CO₂²¹⁺ as a symmetric line: a two-sided bound from Temple's inequality, with the next level bounded by Sturmians

An electron moves around these fixed nuclei, with positions (x, y, z) in bohr:
  1: charge 6 at (0, 0, 0)
  2: charge 8 at (0, 0, 0.32)
  3: charge 8 at (0, 0, −0.32)
E is the ground-state energy. In atomic units, without the constant repulsion between the nuclei, H = −∇²/2 + V, where V is the sum over the nuclei of −(charge)/(distance from the nucleus). Write Δ for ∇².
A variational calculation with many Gaussians gives E ≈ −71.285 (computed). It guides the search, but the proof does not rely on it. The task is to bound E from both sides, without a basis set. Proved bounds are rounded outwards at each step, and the window comes from the printed bounds.

Let E₁ be the next level among states that are even in x, y and z, as the lowest one is. On these states (H − E)(H − E₁) ≥ 0, as no level lies between. For a trial state with mean ⟨H⟩ < E₁ and variance σ² = ⟨H²⟩ − ⟨H⟩², that gives
  ⟨H⟩ − σ²/(E₁ − ⟨H⟩) ≤ E ≤ ⟨H⟩ (Temple's inequality).
E₁ may be replaced by a proved lower bound that is still above ⟨H⟩, but not by a variational estimate, which is too high. So first bound E₁ from below.

Let T = (k² − ∇²)/2. By the Birman–Schwinger principle, H has as many levels below −k²/2 as −kT⁻¹V has eigenvalues above k. For one nucleus of charge Z, that operator's eigenvalues are Z/n, and its eigenfunctions are the Sturmians of shell n, which are hydrogen-like orbitals that all have the exponent k. Keep the shells n ≤ N on each nucleus, and raise its other eigenvalues to Z/(N + 1). In the inner product ⟨f|T|g⟩, that gives
  −kT⁻¹V ≤ C + F,
where the number C is the sum of Z/(N + 1) over the nuclei, and F is the sum of Z(1/n − 1/(N + 1)) times the projection on each shell that is kept. F has finite rank, so its eigenvalues are those of a small matrix of the Sturmians' overlaps. These are polynomials times exponentials, such as (1 + kR) exp(−kR) for two 1s Sturmians a distance R apart. If C plus F's second largest eigenvalue on these states is at most k, then E₁ ≥ −k²/2. Each step tries one more shell on each group of nuclei, up to N = 3, and keeps the best if it gains enough. Here are the smallest such k, rounded up, as shells are added, where N is listed for the groups of nuclei {1} and {2, 3}:
  N | size of the matrix | C | k | F's two largest eigenvalues | −k²/2, rounded down
  1, 1 | 2 | 11.000 | 14 | 4.090, 2.915 | −98.0
  2, 1 | 3 | 10.000 | 13.7 | 4.414, 3.659 | −93.9
  1, 2 | 4 | 8.333 | 11.7 | 5.548, 3.331 | −68.5 (kept)
  2, 2 | 5 | 7.333 | 11.4 | 5.939, 4.062 | −65.0
  1, 3 | 8 | 7.000 | 11.2 | 6.351, 4.115 | −62.8 (kept)
  2, 3 | 9 | 6.000 | 10.8 | 6.932, 4.711 | −58.4 (kept)
  3, 3 | 12 | 5.500 | 10.6 | 7.428, 5.027 | −56.2 (kept)
At k = 10.6, the condition was verified in interval arithmetic, which proves E₁ ≥ −56.2.

Terms that are alike share a coefficient, and are written as sums:
  Σ is over all the nuclei
  Σ_A is over nucleus 1
  Σ_B is over nuclei 2 and 3
  Σ_K is over the pairs (1, 2) and (1, 3), 0.32 apart
  Σ_L is over the pair (2, 3), 0.64 apart
  Σ_T is over the triple (1, 2, 3)
Inside a sum, a, b and d are the electron's distances from the first, second and third nucleus. So |∇a| = 1 and Δa = 2/a, and c = ∇a·∇b is the cosine of the angle between the directions to the two nuclei. Also r² = x² + y² + z².

Now take ψ = P, with P a combination of Slater-like functions, so that Hψ = VP − ΔP/2. The variance is the mean square of Hψ/ψ − ⟨H⟩, the deviation of the local energy. The tables of regions show where that is large, but do not steer the search. Each round scans a fixed list of functions, with exponents and constants sized from the variational calculation, skipping any that are nearly combinations of those in use. Of the candidates that do not raise ⟨H⟩ too far, it keeps the one that gives the least σ². The others shown are sampled afterwards, favouring a low σ² or ⟨H⟩ but leaving out near-ties with the one kept. These rounds are only computed, and the last state is then treated rigorously.

Using the computed E, draw an exponent at random near 0.9√(−2E), and round it. Start with equal orbitals on all the nuclei, P = Σ(exp(−10a)).
Then ⟨H⟩ ≈ −69.5 and σ² ≈ 440. Temple's correction is about 440/13 ≈ 34.

Round 1. The variance comes from these regions:
  region | probability | share of σ² | mean deviation there
  within 0.1 of nucleus 1 | 10% | 55% | 22
  within 0.1 of nucleus 2 or 3 | 18% | 28% | 14
  in between | 66% | 17% | −7
  over 0.3 from every nucleus | 6% | under 0.5% | −2
Some of the candidates have these Laplacians:
  f = Σ_B(exp(−30a)), Δf = Σ_B((900 − 60/a) exp(−30a)).
  f = Σ_L(exp(−2a − 8b) + exp(−8a − 2b)), Δf = Σ_L((−4/a − 16/b + 68 + 32c) exp(−2a − 8b) + (−16/a − 4/b + 68 + 32c) exp(−8a − 2b)).
  f = r² exp(−10√(0.03 + r²)), Δf = (6 + 100r⁴/(0.03 + r²) + 10r⁴/((0.03 + r²)√(0.03 + r²)) − 70r²/√(0.03 + r²)) exp(−10√(0.03 + r²)).
  f = Σ_L(exp(−5a − 5b)/(a + b)), Δf = Σ_L((−10/(a(a + b)) − 10/(b(a + b)) + 50(1 + c)/(a + b) − 2/(a(a + b)²) − 2/(b(a + b)²) + 20(1 + c)/(a + b)² + 4(1 + c)/(a + b)³) exp(−5a − 5b)).
With the coefficients that minimize σ² for each of the 80 candidates, the results include:
  function | its coefficient | ⟨H⟩ | σ²
  Σ_B(exp(−30a)) | −0.10 | −69.64 | 354
  Σ_T(abd exp(−3.4a − 3.4b − 3.4d)) | 83 | −67.97 | 218
  Σ_L(exp(−2a − 8b) + exp(−8a − 2b)) | 6.0 | −69.82 | 55.4
  r² exp(−10√(0.03 + r²)) | 34 | −68.58 | 238
  Σ_T(exp(−3.4a − 3.4b − 3.4d)) | 9.3 | −70.94 | 15.3
  Σ_L(exp(−5a − 5b)/(a + b)) | 8.1 | −71.23 | 14.8
Keep Σ_L(exp(−5a − 5b)/(a + b)). Rounded, P = Σ(exp(−10a)) + 8 Σ_L(exp(−5a − 5b)/(a + b)).
Then ⟨H⟩ ≈ −71.23 and σ² ≈ 15. Temple's correction is about 15/15 ≈ 1.0.

Round 2. The variance comes from these regions:
  region | probability | share of σ² | mean deviation there
  within 0.1 of nucleus 1 | 9% | 16% | −5
  within 0.1 of nucleus 2 or 3 | 13% | 65% | 3
  in between | 72% | 18% | −0.1
  over 0.3 from every nucleus | 6% | 1% | 0.6
Some of the candidates have these Laplacians:
  f = Σ_L(exp(−10a − 5b) + exp(−5a − 10b)), Δf = Σ_L((−20/a − 10/b + 125 + 100c) exp(−10a − 5b) + (−10/a − 20/b + 125 + 100c) exp(−5a − 10b)).
  f = Σ_K(exp(−5a − 5b)), Δf = Σ_K((−10/a − 10/b + 50 + 50c) exp(−5a − 5b)).
  f = Σ_B(exp(−15a)), Δf = Σ_B((225 − 30/a) exp(−15a)).
With the coefficients that minimize σ² for each of the 79 candidates, the results include:
  function | its coefficient | ⟨H⟩ | σ²
  r² exp(−10√(0.03 + r²)) | 2.5 | −71.222 | 14.4
  Σ_L(exp(−10a − 5b) + exp(−5a − 10b)) | −6.8 | −71.238 | 5.43
  Σ_K(exp(−5a − 5b)) | 1.4 | −71.258 | 4.97
  Σ_B(exp(−15a)) | −0.15 | −71.263 | 5.93
Keep Σ_K(exp(−5a − 5b)). Rounded, P = Σ(exp(−10a)) + 5.5 Σ_L(exp(−5a − 5b)/(a + b)) + 1.4 Σ_K(exp(−5a − 5b)).
Then ⟨H⟩ ≈ −71.26 and σ² ≈ 5.0. Temple's correction is about 5.0/15 ≈ 0.33.

Round 3. The variance comes from these regions:
  region | probability | share of σ² | mean deviation there
  within 0.1 of nucleus 1 | 10% | 29% | −1.0
  within 0.1 of nucleus 2 or 3 | 11% | 28% | −0.9
  in between | 72% | 39% | 0.2
  over 0.3 from every nucleus | 7% | 4% | 1.3
Some of the candidates have these Laplacians:
  f = Σ_K(exp(−10a − 5b)), Δf = Σ_K((−20/a − 10/b + 125 + 100c) exp(−10a − 5b)).
  f = Σ_K(exp(−15a − 15b)), Δf = Σ_K((−30/a − 30/b + 450 + 450c) exp(−15a − 15b)).
  f = Σ_A(exp(−10a)/(0.2 + a)), Δf = Σ_A((−20/(a(0.2 + a)) + 100/(0.2 + a) − 2/(a(0.2 + a)²) + 20/(0.2 + a)² + 2/(0.2 + a)³) exp(−10a)).
  f = Σ_B(exp(−10a)), Δf = Σ_B((100 − 20/a) exp(−10a)).
With the coefficients that minimize σ² for each of the 78 candidates, the results include:
  function | its coefficient | ⟨H⟩ | σ²
  Σ_K(exp(−10a − 5b)) | −0.83 | −71.252 | 2.37
  Σ_L(exp(−10a − 5b) + exp(−5a − 10b)) | −4.0 | −71.254 | 3.97
  Σ_K(exp(−15a − 15b)) | −4.5 | −71.271 | 1.79
  Σ_A(exp(−10a)/(0.2 + a)) | −0.044 | −71.266 | 2.03
  Σ_B(exp(−10a)) | 0.37 | −71.255 | 3.85
Keep Σ_K(exp(−15a − 15b)). Rounded, P = Σ(exp(−10a)) + 5 Σ_L(exp(−5a − 5b)/(a + b)) + 1.3 Σ_K(exp(−5a − 5b)) − 4.5 Σ_K(exp(−15a − 15b)).
Then ⟨H⟩ ≈ −71.27 and σ² ≈ 1.8. Temple's correction is about 1.8/15 ≈ 0.12.

Round 4. The variance comes from these regions:
  region | probability | share of σ² | mean deviation there
  within 0.1 of nucleus 1 | 10% | 40% | −1.2
  within 0.1 of nucleus 2 or 3 | 11% | 9% | −0.9
  in between | 72% | 38% | 0.2
  over 0.3 from every nucleus | 7% | 13% | 1.3
Some of the candidates have these Laplacians:
  f = Σ_B(a² exp(−15a)), Δf = Σ_B((6 − 90a + 225a²) exp(−15a)).
  f = Σ_K(exp(−10b)/(0.5 + a)), Δf = Σ_K((−20/(b(0.5 + a)) + 100/(0.5 + a) − 2/(a(0.5 + a)²) + 20c/(0.5 + a)² + 2/(0.5 + a)³) exp(−10b)).
  f = Σ_B(a³ exp(−10a)), Δf = Σ_B((12a − 80a² + 100a³) exp(−10a)).
  f = Σ_K((b − a) exp(−10b)), Δf = Σ_K((−2/a + 2/b − 40 + 20a/b − 100a + 100b + 20c) exp(−10b)).
  f = Σ_K((a + b)² exp(−5a − 5b)), Δf = Σ_K((4(a + b)/a − 10(a + b)²/a + 4(a + b)/b − 10(a + b)²/b + 4(1 + c) − 40(1 + c)(a + b) + 50(1 + c)(a + b)²) exp(−5a − 5b)).
With the coefficients that minimize σ² for each of the 77 candidates, the results include:
  function | its coefficient | ⟨H⟩ | σ²
  Σ_B(a² exp(−15a)) | −2.2 | −71.270 | 1.70
  Σ_A(exp(−10a)/(0.2 + a)) | −0.029 | −71.272 | 0.851
  Σ_K(exp(−10b)/(0.5 + a)) | 0.20 | −71.271 | 1.28
  Σ_B(a³ exp(−10a)) | −2.5 | −71.279 | 1.45
  Σ_K((b − a) exp(−10b)) | −0.33 | −71.271 | 1.47
  Σ_K((a + b)² exp(−5a − 5b)) | −0.30 | −71.277 | 1.55
Keep Σ_A(exp(−10a)/(0.2 + a)). Rounded, P = Σ(exp(−10a)) + 3 Σ_L(exp(−5a − 5b)/(a + b)) + 1.7 Σ_K(exp(−5a − 5b)) − 3 Σ_K(exp(−15a − 15b)) − 0.029 Σ_A(exp(−10a)/(0.2 + a)).
Then ⟨H⟩ ≈ −71.272 and σ² ≈ 0.86. Temple's correction is about 0.86/15 ≈ 0.057.

Round 5. The variance comes from these regions:
  region | probability | share of σ² | mean deviation there
  within 0.1 of nucleus 1 | 9% | 8% | −0.6
  within 0.1 of nucleus 2 or 3 | 12% | 13% | −0.7
  in between | 72% | 37% | within ±0.05
  over 0.3 from every nucleus | 7% | 42% | 1.6
Some of the candidates have these Laplacians:
  f = Σ_B(a² exp(−10a)), Δf = Σ_B((6 − 60a + 100a²) exp(−10a)).
  f = Σ_A(exp(−10a)), Δf = Σ_A((100 − 20/a) exp(−10a)).
  f = Σ_K((a + b) exp(−5a − 5b)), Δf = Σ_K((2/a + 2/b − 40 − 10a/b − 10b/a + 50a + 50b − 20c + 50ac + 50bc) exp(−5a − 5b)).
With the coefficients that minimize σ² for each of the 76 candidates, the results include:
  function | its coefficient | ⟨H⟩ | σ²
  Σ_B(a³ exp(−10a)) | −2.6 | −71.2811 | 0.423
  Σ_B(a² exp(−10a)) | −1.3 | −71.2827 | 0.320
  Σ_A(exp(−10a)) | 0.053 | −71.2730 | 0.834
  Σ_K((a + b) exp(−5a − 5b)) | −0.29 | −71.2775 | 0.697
  Σ_K((a + b)² exp(−5a − 5b)) | −0.30 | −71.2794 | 0.587
  Σ_K((b − a) exp(−10b)) | 0.17 | −71.2723 | 0.790
Keep Σ_B(a² exp(−10a)). Rounded, P = Σ(exp(−10a)) + 2.7 Σ_L(exp(−5a − 5b)/(a + b)) + 1.85 Σ_K(exp(−5a − 5b)) − 3.3 Σ_K(exp(−15a − 15b)) − 0.03 Σ_A(exp(−10a)/(0.2 + a)) − 1.3 Σ_B(a² exp(−10a)).
Then ⟨H⟩ ≈ −71.283 and σ² ≈ 0.33. Temple's correction is about 0.33/15 ≈ 0.022.
One more round still finds a gain, but only five rounds were planned, so stop here.

For the last state kept, integration with interval arithmetic on boxes, with separate bounds at the nuclei and far away, gives −71.2836 ≤ ⟨H⟩ ≤ −71.2816 and σ² ≤ 0.330. Temple's correction is at most 0.330/15.0 ≤ 0.0220, which proves −71.3056 ≤ E ≤ −71.2816, a window of 0.024.